First stop band of a dielectric stack of four layers

An infinite stack of period 1 has thicknesses d = 0.1, 0.1, 0.3 and 0.5 and permittivities ε = 2.25, 2, 12 and 4. Let ν be the period over the vacuum wavelength, and λ = (2πν)². At normal incidence −(p u′)′ = λ w u, with p = 1 and w = ε. Bound the edges ν₁ and ν₂ of the first gap.

Bounds are rounded outwards (lower ones down, upper ones up). Percentages come from the printed numbers, and those after “at least” are rounded down.

The edges are the two lowest antiperiodic eigenvalues λⱼ = 1/xⱼ, and by Hadamard's theorem the period's transfer matrix has (2 + tr T)/4 = Π(1 − λxⱼ). A layer with r = d/p, m = wd and φ² = λrm multiplies (u, pu′) by [[cos φ, r sin φ/φ], [−λm sin φ/φ, cos φ]]. The running product T is a power series with exact rational coefficients, shown here cut short and rounded:

through layer | r | m | T₁₁ | T₁₂ | T₂₁ | T₂₂
1 | 0.1 | 0.225 | 1 − 0.01125λ + 2.1094×10⁻⁵λ² | 0.1 − 0.000375λ | −0.225λ + 0.00084375λ² | 1 − 0.01125λ + 2.1094×10⁻⁵λ²
2 | 0.1 | 0.2 | 1 − 0.04375λ + 0.00030964λ² | 0.2 − 0.0028333λ | −0.425λ + 0.0060104λ² | 1 − 0.04125λ + 0.00029193λ²
3 | 0.3 | 3.6 | 1 − 0.71125λ + 0.097288λ² | 0.5 − 0.17721λ | −4.025λ + 1.0410λ² | 1 − 1.3013λ + 0.21097λ²
4 | 0.5 | 2 | 1 − 3.2238λ + 1.3505λ² | 1 − 1.1612λ | −6.025λ + 4.8093λ² | 1 − 2.8013λ + 1.4243λ²

The full, unrounded product has
(2 + tr T)/4 ≈ 1 − 1.50625 λ + 0.6937108 λ² − 0.1268168 λ³ + 0.01237008 λ⁴ − 0.0007490757 λ⁵ + …

The xⱼ are the Green's operator's eigenvalues, all positive, and Newton's identities give its traces sₙ = Σ xⱼⁿ:
s₁ = Σr Σm/4 = 1×6.025/4 = 1.50625
s₂ ≈ 1.50625 s₁ − 0.6937108 × 2 ≈ 0.8813675
s₃ ≈ 1.50625 s₂ − 0.6937108 s₁ + 0.1268168 × 3 ≈ 0.6631083
s₄ ≈ 1.50625 s₃ − 0.6937108 s₂ + 0.1268168 s₁ − 0.01237008 × 4 ≈ 0.5289302
s₅ ≈ 1.50625 s₄ − 0.6937108 s₃ + 0.1268168 s₂ − 0.01237008 s₁ + 0.0007490757 × 5 ≈ 0.4335809

Since x₁ ≤ s₁, ν₁ ≥ 0.129 (Lyapunov, Krein). The ratio sₙ/sₙ₋₁ bounds x₁ from below, being a weighted mean of the xⱼ. Likewise the roots of (s₃ − xs₂)(s₅ − xs₄) = (s₄ − xs₃)² are Ritz values, and bound x₁ and x₂ from below. From these s₂ to s₅, x² − 1.18651x + 0.292563 ≈ 0, so x₁ ≥ 0.83695 and x₂ ≥ 0.349. Each leaves less of s₅ for the other: x₁⁵ + x₂⁵ ≤ s₅, with x₂ ≤ x₁, gives x₁ ≤ 0.84406 and x₂ ≤ 0.470. The exact traces confirm all four. Without rounding, in terms of ν = 1/(2π√x), and ending at other traces, against a true gap of about 0.076926 (uncertified, from the roots of 2 + tr T):

last trace | ν₁ | ν₂ | share of the gap proved
1 | ≥ 0.129 | ≥ 0.183 | none
2 | [0.164, 0.209] | ≥ 0.195 | none
3 | [0.170, 0.184] | ≥ 0.202 | 23.4%
4 | [0.1723, 0.1770] | [0.211, 0.415] | 44.2%
5 | [0.17323, 0.17397] | [0.232, 0.270] | 75.4%
6 | [0.173440, 0.173505] | [0.2459, 0.2532] | 94.1%
7 | [0.1734606, 0.1734657] | [0.2495, 0.2509] | 98.8%
8 | [0.1734622, 0.1734627] | [0.25025, 0.25046] | 99.8%
9 | [0.1734623, 0.1734625] | [0.250365, 0.250400] | 99.97%

Nine traces take 31 ms and forbid 0.1734625 < ν < 0.250365, a band 36% as wide as its central frequency. By their upper bounds, the two edges supply at least 55% and 26% of s₁, and 89% and 9.9% of s₃. The travel time is Σ√(rm) ≈ 0.150 + 0.141 + 1.04 + 1.00, so Bragg's condition gives ν ≈ 0.215, inside the gap.